A Landau-level droplet of eight bosons at L = 30 with V₀, V₂ and V₄ repulsion: bounds from smaller clusters

Eight bosons in the plane are restricted to one Landau level, with orbitals of angular momentum 0, 1, 2, … and total angular momentum L = 30, which leaves 2,462 states. A pair of relative angular momentum m (even) has the energy V_m = 1 at m = 0, 0.5 at m = 2, 0.25 at m = 4 and 0 beyond. Bound the least interaction energy E.

Bounds are rounded outwards (lower ones down, upper ones up), the certificate's constant down, and the first term of each S(x) up. Gaps come from the printed numbers.

The energy is Σ V_m n_m, where n_m ≥ 0 is the mean number of pairs with that m, so conditions on the n_m bound it from below. The m of the 28 pairs sum to 8/2 times the part of L that isn't in the centre of mass, so Σ m n_m ≤ 8·30/2 = 120, a mean m ≤ 30/7. The optimum, on the convex hull of V_m, is n₂ = 12 and n₆ = 16, with V₂ = 0.5 and V₆ = 0, so E ≥ 12·0.5 + 16·0 → 6.00.

The guiding-centre structure factor at wave number √x is a mean square. Averaged over directions, that says S(x) = 4 exp(x/2) + Σ n_m L_m(x) ≥ 0, with Laguerre's L_m. With the first term rounded up, that optimum has S(0.8) ≈ 5.97 + 12·(−0.280) + 16·(−0.467) ≈ −4.9. Imposing it at 19 points up to x = 5 gives 7.18, at n₀ ≈ 4.75, n₂ ≈ 4.87 and n₆ ≈ 18.38 (rounded afterwards). The rounded certificate is V_m ≥ 0.7418 − 0.101 m + 0.258 L_m(0.7) for m = 0, 2, …, 30, so E ≥ 28·0.7418 − 0.101·120 − 0.258·5.68 ≥ 7.18.

Clusters give another bound. Let e_k(M) be the least energy of k particles with angular momentum M. Any k of the eight have the same energy per pair as the whole, and a mean internal M ≤ 30(k − 1)/7, so the lower convex hull of e_k over all M ≤ 30 bounds that energy. Only M near the mean are listed, but the hull also takes in the others, bounded by diagonalization or by the hull for k − 1.
k = 3, mean M ≤ 60/7: for M = 4 to 13, e₃ ≥ 1.7812, 1.5468, 1.125, 1.1249, 0.8437, 0.5856, 0.5856, 0.5833, 0.2267, 0.2267. The hull rests on M = 6 and 9, so E ≥ (28/3)·[(1/7)·1.125 + (6/7)·0.5856] ≥ 6.18.
k = 4, mean M ≤ 90/7: for M = 8 to 17, e₄ ≥ 2.683, 2.4776, 2.3307, 2.0061, 1.669, 1.669, 1.4866, 1.2941, 1.0911, 1.0911. The hull rests on M = 12 and 16, so E ≥ (28/6)·[(11/14)·1.669 + (3/14)·1.0911] ≥ 7.21.
k = 5, mean M ≤ 120/7: for M = 13 to 22, e₅ ≥ 3.9906, 3.6121, 3.2369, 3.2259, 3.0476, 2.6609, 2.6041, 2.301, 2.2453, 2.1522. The hull rests on M = 15 and 18, so E ≥ (28/10)·[(2/7)·3.2369 + (5/7)·2.6609] ≥ 7.91.
k = 6, mean M ≤ 150/7: for M = 17 to 26, e₆ ≥ 5.7239, 5.2382, 5.2382, 4.8687, 4.6007, 4.3414, 4.2902, 3.9023, 3.9023, 3.6038. The hull rests on M = 18 and 22, so E ≥ (28/15)·[(1/7)·5.2382 + (6/7)·4.3414] ≥ 8.34.

From above, the best single configuration, in the orbitals 3⁶ 6² (exponents are occupations), has n₀, n₂, …, n₁₄ ≈ 8.85, 2.94, 4.04, 7.79, 4.04, 0.12, 0.23, 0 and, from all its unrounded n_m, E ≤ 11.33. Diagonalization gives 5.12, 5.17, 4.39, 9.14, 2.80, 0.92, 0.39, 0.06 and E ≤ 8.81.
bound | largest matrix | E ≥ | gap/8.81 | time
pairs | 1 | 6.00 | 32% | –
pairs and S(x) | 1 | 7.18 | 19% | 5 ms
k = 3 | 21 | 6.18 | 30% | 10 ms
k = 4 | 150 | 7.21 | 18% | 30 ms
k = 5 | 674 | 7.91 | 10% | 0.3 s
k = 6 | 811 | 8.34 | 5.3% | 0.5 s

For L = 27 to 32, the best of these methods, rerun at each L (reaching k = 7, 7, 7, 6, 6 and 6, with clusters capped at 1,600 states), put E in [9.48, 9.73], [9.17, 9.42], [8.89, 9.24], [8.34, 8.81], [8.04, 8.77], [7.75, 8.29]. So it falls strictly on reaching L = 28 and 30, where the lowest state can't be a centre-of-mass excitation.